Ground-state bootstrap of a loop of three Josephson junctions

Superconducting islands 1 and 2 and the ground, 0, are joined by the junctions 1–0, 1–2 (flux phase π) and 2–0. A junction of the default area, 1, has capacitance C and Josephson energy 2, in units of e²/2C. A further capacitance C joins each of 1–0 and 2–0. H = 4nᵀc⁻¹n + V, where c is the capacitance matrix in units of C, nⱼ = −i ∂/∂φⱼ counts Cooper pairs, with no cut-off, and
  V = −2 cos φ₁ − 2 cos φ₂ + 2 cos(φ₁ − φ₂).
Bound the ground energy E₀ on both sides.

Bounds, including derived ones, are rounded outwards (lower ones down, upper ones up). Gaps and growth factors come from the printed numbers.

Here c = [3, −1; −1, 3], so the charging energy is 1.5n₁² + n₁n₂ + 1.5n₂². The ground state is invariant under (φ₁, φ₂) → (−φ₁, −φ₂) and (φ₁, φ₂) → (φ₂, φ₁). For an angle θ, write i[H, θ] = 2κm with [θ, m] = i, and V′ = i[m, V]. The stationarity of m sin tθ is the recursion 2κt⟨m cos tθ m⟩ = ⟨V′ sin tθ⟩ − ½κt³⟨cos tθ⟩. For instance, at t = 1:
  θ = φ₁: κ = 1.5, m = (3n₁ + n₂)/3, V′ = (6 sin φ₁ + 2 sin φ₂ − 4 sin(φ₁ − φ₂))/3
    ⟨m cos θ m⟩ = (12 − 9⟨cos φ₁⟩ − 8⟨cos φ₂⟩ − 12⟨cos 2φ₁⟩ − 4⟨cos(φ₁ + φ₂)⟩ + 4⟨cos(φ₁ − φ₂)⟩ + 8⟨cos(2φ₁ − φ₂)⟩)/36
  θ = φ₁ − φ₂: κ = 2, m = 0.5n₁ − 0.5n₂, V′ = sin φ₁ − sin φ₂ − 2 sin(φ₁ − φ₂)
    ⟨m cos θ m⟩ = −0.25 + 0.125⟨cos φ₁⟩ + 0.125⟨cos φ₂⟩ − 0.25⟨cos(φ₁ − φ₂)⟩ − 0.125⟨cos(2φ₁ − φ₂)⟩ − 0.125⟨cos(φ₁ − 2φ₂)⟩ + 0.25⟨cos(2φ₁ − 2φ₂)⟩

For a real periodic F, H is the local energy ε = (H exp F)/exp F plus a positive form in the operators ∂ⱼ − ∂ⱼF. Take
  F = 0.58 cos φ₁ + 0.58 cos φ₂ − 0.54 cos(φ₁ − φ₂)
  ∂₁F = −0.58 sin φ₁ + 0.54 sin(φ₁ − φ₂)
  ∂₂F = −0.58 sin φ₂ − 0.54 sin(φ₁ − φ₂)
  ε = −0.7962 − 0.8168 cos φ₁ − 0.8168 cos φ₂ + 0.2523 cos 2φ₁ + 0.1682 cos(φ₁ + φ₂) + 0.7518 cos(φ₁ − φ₂) + 0.2523 cos 2φ₂ − 0.3132 cos(2φ₁ − φ₂) − 0.3132 cos(φ₁ − 2φ₂) + 0.2916 cos(2φ₁ − 2φ₂)
A sum of squares proves ε ≥ −1.64, so E₀ ≥ −1.64.

At level L, an operator O combines products of up to L of V's exponentials, and of up to L − 1 with one nⱼ. Every state has ⟨O†O⟩ ≥ 0, and the ground state is stationary and has ⟨O†[H, O]⟩ ≥ 0 too. The least and greatest ⟨H⟩ that they allow bound E₀, by exactly checked semidefinite duals. The gap is from the lower bound to the best trial energy, relative to the energy gained from V, −E₀ ≈ 1.38.

L | operators | lower, from ⟨O†O⟩ alone | lower | upper | gap | seconds
1 | 9 | −1.75 | −1.55 | none | 0.12 | 0.06
2 | 33 | −1.399 | −1.3846 | −0.72 | 0.0011 | 0.1
3 | 75 | −1.38384 | −1.3830977 | −0.89 | 3.3×10⁻⁶ | 0.9

Trial states give E₀ ≤ −1.07 (a product state) and E₀ ≤ −1.3830932 (all |nⱼ| ≤ 15). The bootstrap's upper bound can't pass about −1.09, the ground energy with n shifted by (0.5, 0.5), whose commutators are the same. With constraints left out at level 2:

restriction | lower | distance from the best trial energy grows by
no exponential multiplies an nⱼ | −1.404 | ×14
only multiples of one term's angle | −1.3876 | ×3.0
no product of two exponentials | −1.409 | ×17
no new operator uses φ₁ or φ₂ | −1.479 | ×64
no new operator uses φ₁ − φ₂ | −1.403 | ×13

The constraints bound other means too. The last two columns are uncertified.

mean of | certified at level 2, with ⟨H⟩ ≤ the trial energy | an optimum of ⟨O†O⟩ ≥ 0 at level 1 | product state
cos φ₁ | [0.354, 0.376] | 0.40 | 0.50
cos(φ₁ − φ₂) | [−0.236, −0.197] | −0.31 | 0.24
n₁² | [0.1850, 0.1949] | 0.19 | 0.15
n₁n₂ | [−0.068, −0.051] | −0.075 | 0 within 10⁻⁴

O = −sin φ₁ + sin φ₂ − 0.6 sin(φ₁ − φ₂) has zero mean, ⟨O[H, O]⟩ ≤ 2.156 and ⟨O²⟩ ≥ 2.209, so E₁ − E₀ ≤ 0.977 (diagonalization gives 0.881). With a flux phase of 0 on junction 1–2 instead, level 2 and a trial state put E₀ in [−3.0860, −3.0792], lower by at least 1.69. With a flux phase of π/2 on junction 1–2 instead, level 2 and a trial state put E₀ in [−2.5145, −2.5093], lower by at least 1.12. The harmonic approximation min V + ½Σω, with min V ≈ −3 and ω ≈ 2.00, 2.45, gives −0.775, which is provably too high.